An acceptor in a cubic valence band under uniaxial strain

The Luttinger parameters are γ₁ = 1, γ₂ = 0.1 and γ₃ = 0.4. With spin-3/2 matrices J, in effective atomic units, H = 0.625p² − 0.1Σ_a p_a²J_a² − 0.4Σ_(a<b) p_ap_b(J_aJ_b + J_bJ_a) + 0.25J_z² − 1/r. Enclose E, the lowest level with F_z = L_z + J_z ≡ 3/2 mod 4 and odd parity, in the 3D continuum.

Bounds, including intermediate ones, are rounded outwards (lower ones down, upper ones up); even an exact value may get a small safety margin. Gaps and percentages come from the printed numbers.

The bands' inverse masses are 0.8 and 1.2 along [001], and 0.2 and 1.8 along [111]. At p = 0 the states J_z = 3/2, 1/2, −1/2, −3/2 have energies 0.5625, 0.0625, 0.0625 and 0.5625, so the lowest edge is E₀ = 0.0625. The kinetic energy is ½p·Gp for a 12×12 matrix G, whose symmetric choice has eigenvalues −0.2325 (×4), 1.032 (×4), 2 (×2) and 2.4 (×2). The momenta commute, so −½iε_abc J_c + 0.4iε_abc J_c³ can be added to G_ab for free, which makes them 0.2 (×8), 2 (×2) and 3.2 (×2).

The kinetic energy is at least 0.0995p², and the sector's lowest Coulomb level has n = 2, so E ≥ −1/(2·0.199·2²) + 0.0625 ≥ −0.5657. From above, the trial function r e^(−λr) with nℓ, m, spin = 2p, 1, 1/2 has ⟨H⟩ = 0.48λ² − 0.5λ + 0.0625, and λ = 0.52 gives E ≤ −0.0677.

To prove E ≥ ε, show that H − ε has no negative eigenvalue. For a share t of the kinetic energy, write H − ε = [t(p² + λ²)/2 − 1/r] + W. The bracket is diagonal in the Sturmians, which are Coulomb functions with the common exponent λ and ⟨1/r⟩ = 1. Its entries are tλn − 1, with n = radial nodes + ℓ + 1, so only the first few are negative. W is a sum of squares ‖Xψ‖². Projecting each Xψ on a few Sturmians can only lower it, and leaves a finite matrix (Bazley–Fox).

Now every square is projected on n ≤ N + 1 and ℓ ≤ max ℓ + 1. The upper bound is Rayleigh–Ritz's on n ≤ N, with its own λ, and both are checked in interval arithmetic.
N | max ℓ | functions | λ | t | lower | upper | gap/binding | seconds, given λ
2 | 1 | 3 | 1.8 | 0.19 | −0.27 | −0.077 | 1.0 | 0.1
3 | 2 | 6 | 1.6 | 0.19 | −0.196 | −0.086 | 0.58 | 0.09
4 | 3 | 16 | 1.6 | 0.17 | −0.156 | −0.114 | 0.22 | 0.09
6 | 5 | 47 | 1.6 | 0.15 | −0.1311 | −0.1227 | 0.045 | 0.09
8 | 6 | 89 | 2 | 0.094 | −0.1273 | −0.1244 | 0.015 | 0.1
11 | 7 | 212 | 2 | 0.094 | −0.12602 | −0.12551 | 0.0027 | 0.2
15 | 8 | 356 | 2 | 0.094 | −0.12585 | −0.12560 | 0.0013 | 0.5
19 | 9 | 690 | 2.5 | 0.06 | −0.125751 | −0.125707 | 2.3e-4 | 2
The binding energy obeys 0.188207 ≤ E₀ − E ≤ 0.188251, and relative gaps use its lower end. The earlier lower bound falls short of the best upper one by 234% (G's least eigenvalue).

At N = 11 and ε = −0.12602, W = ½p·(G − 0.094)p + diag(0.50052, 0.00052, 0.00052, 0.50052).

Keeping only the lowest angular momenta, at N = 11 and the same λ, with t searched afresh:
max ℓ | its weight in ψ at N = 19 (uncertified) | lower | upper
1 | 0.9444 | −0.25 | −0.087
3 | 0.0483 | −0.139 | −0.1196
5 | 0.0067 | −0.1274 | −0.1246

The best Ritz function's moments (uncertified), with the first trial's in brackets, are ⟨1/r⟩ ≈ 0.518 (0.260), ⟨r⟩ ≈ 2.64 (4.81), ⟨p²⟩ ≈ 1.24 (0.270), ⟨J_z⟩ ≈ 0.495 (0.500) and ⟨J_z²⟩ ≈ 0.533 (0.250).

Other levels, bounded the same way:
sector | level | lower | upper | level − E ≥ | ≤
F_z ≡ 3/2 mod 4, even | 1 | −0.4059 | −0.4018 | −0.2802 | −0.2760
F_z ≡ 1/2 mod 4, even | 1 | −0.6977 | −0.6955 | −0.5720 | −0.5697
F_z ≡ 1/2 mod 4, odd | 1 | −0.12367 | −0.12343 | 0.00203 | 0.00233

Varying the coefficient of J_z²:
coefficient of J_z² | E₀ | binding at least | at most
0 | 0 | 0.34411 | 0.34471
0.125 | 0.03125 | 0.24252 | 0.24301
0.25 | 0.0625 | 0.18820 | 0.18826
0.5 | 0.125 | 0.15372 | 0.15376
1 | 0.25 | 0.14055 | 0.14057